Is HBF⁺ linear or bent?

Let ρ be the departure of the H–B–F angle of HBF⁺ from 180°, in radians, and model the bend as motion in a whole plane with radius ρ. In cm⁻¹,

H = −16.9∇² + V, V = 7950ρ² + 540ρ⁴.

V was fitted to CCSD(T)/def2-TZVPP energies along a relaxed scan to ρ = 0.8 (rms error 2 cm⁻¹), and K = 16.9 comes from the mass-weighted length of that path's inner part; the rounded numbers define H. Its levels E(n, ℓ) have n radial nodes and angular momentum ℓ. Bound γ = 1 − 4[E(0,1) − E(0,0)]/[E(1,0) − E(0,0)], which is −1 for a harmonic linear molecule and +1 for a rigidly bent one. All claims are about this model, not about experiment.

Bounds, including derived ones, are rounded outwards (lower ones down, upper ones up). Slacks come from the printed numbers.

V is lowest at 180°, with harmonic quantum 2√(16.9·7950) = 733.1. Put t = ρ². The uncertainty relation in sector ℓ is ⟨−∇²⟩⟨t⟩ ≥ (ℓ + 1)², so a line under V(t) gives a bound. V exceeds its tangent at t = b by 540(t − b)². For ℓ = 0, b = 0.05 gives −1.35 + 2√(16.9·8004), so E(0,0) ≥ 734.2. For ℓ = 1, b = 0.09 gives −4.37 + 4√(16.9·8047.2), so E(0,1) ≥ 1470.7. For ℓ = 2, b = 0.1 gives −5.40 + 6√(16.9·8058), so E(0,2) ≥ 2208.7.

From above, the radial function ρ^p exp(−kt) has ⟨tʲ⟩ = (p + 1)…(p + j)/(2k)ʲ and kinetic energy 2Kk(1 + ℓ²/p), or 2Kk at ℓ = 0. For ℓ = 0, p = 0 and k = 10.9 give kinetic energy 368.42000 and ⟨V⟩ = 364.67890 + 2.27254, so E(0,0) ≤ 735.3715. For ℓ = 1, p = 1 and k = 10.9 give kinetic energy 736.8400 and ⟨V⟩ = 729.3578 + 6.8176, so E(0,1) ≤ 1473.016. For ℓ = 2, p = 2 and k = 11 give kinetic energy 1115.4000 and ⟨V⟩ = 1084.0909 + 13.3884, so E(0,2) ≤ 2212.880.

Barta's bound, the least local energy Hψ/ψ of a nodeless radial function, can follow the shape of V. The function exp(−15.57615t)(1 + 0.0783t)^60 has local energy

(735.363 + 115.503t − 2.29023t² + 32.7526t³ + 3.31068t⁴)/(1 + 0.0783t)²,

which dips to 735.36294 at t = 0 and 735.36256 at t = 0.1. The table gives its minimum, checked by Sturm's theorem, and each bound's slack, which is its distance to the opposite bound in the last row of the final table, relative to the zero-point energy 735.4.

ℓ | Barta's function | bound | slack | slack of the tangent | slack from above
0 | exp(−15.57615t)(1 + 0.0783t)^60 | 735.3625 | 0.00092% | 0.16% | 0.00030%
1 | ρ exp(−12.5289t)(1 + 0.227t)^7.2 | 1472.933 | 0.0088% | 0.31% | 0.0025%
2 | ρ² exp(−13.011t)(1 + 0.175t)^12 | 2212.74 | 0.017% | 0.57% | 0.0021%

E(1,0) has a node, so Barta's bound does not reach it. Write V = −26.136 + 8187.6ρ² + 540(ρ² − 0.22)², and replace the square of R = ρ² − 0.22 by RPR ≤ R², where P projects on N states of the oscillator in front, as Bazley and Fox do. That lowers every level and leaves a finite matrix. With Ritz values from above, in N + 1 states:

N | E(0,0) | E(0,1) | E(0,2) | E(1,0) | γ | time
1 | [734.2, 735.4] | [1470.7, 1473.1] | [2209.5, 2212.9] | [2206.8, 2215.2] | [−1.009, −0.985] | 10 ms
2 | [735.36918, 735.36928] | [1472.9975, 1472.9977] | [2212.8646, 2212.8648] | [2210.6, 2215.2] | [−1.0001, −0.9938] | 10 ms
3 | [735.36926, 735.36928] | [1472.9976, 1472.9977] | [2212.8646, 2212.8648] | [2215.1135, 2215.1137] | [−0.993935, −0.993934] | 10 ms

So in this model HBF⁺ is close to the linear limit. E(1,0) − E(0,2), which is zero for an oscillator, lies in [2.2487, 2.2491]; first order in 540ρ⁴ gives 2·540·16.9/7950 = 2.30.

Gaps and ratios use the printed bounds unless stated. Intermediate decimals and uncertified values are each rounded from full precision. The verdict uses the row N = 3.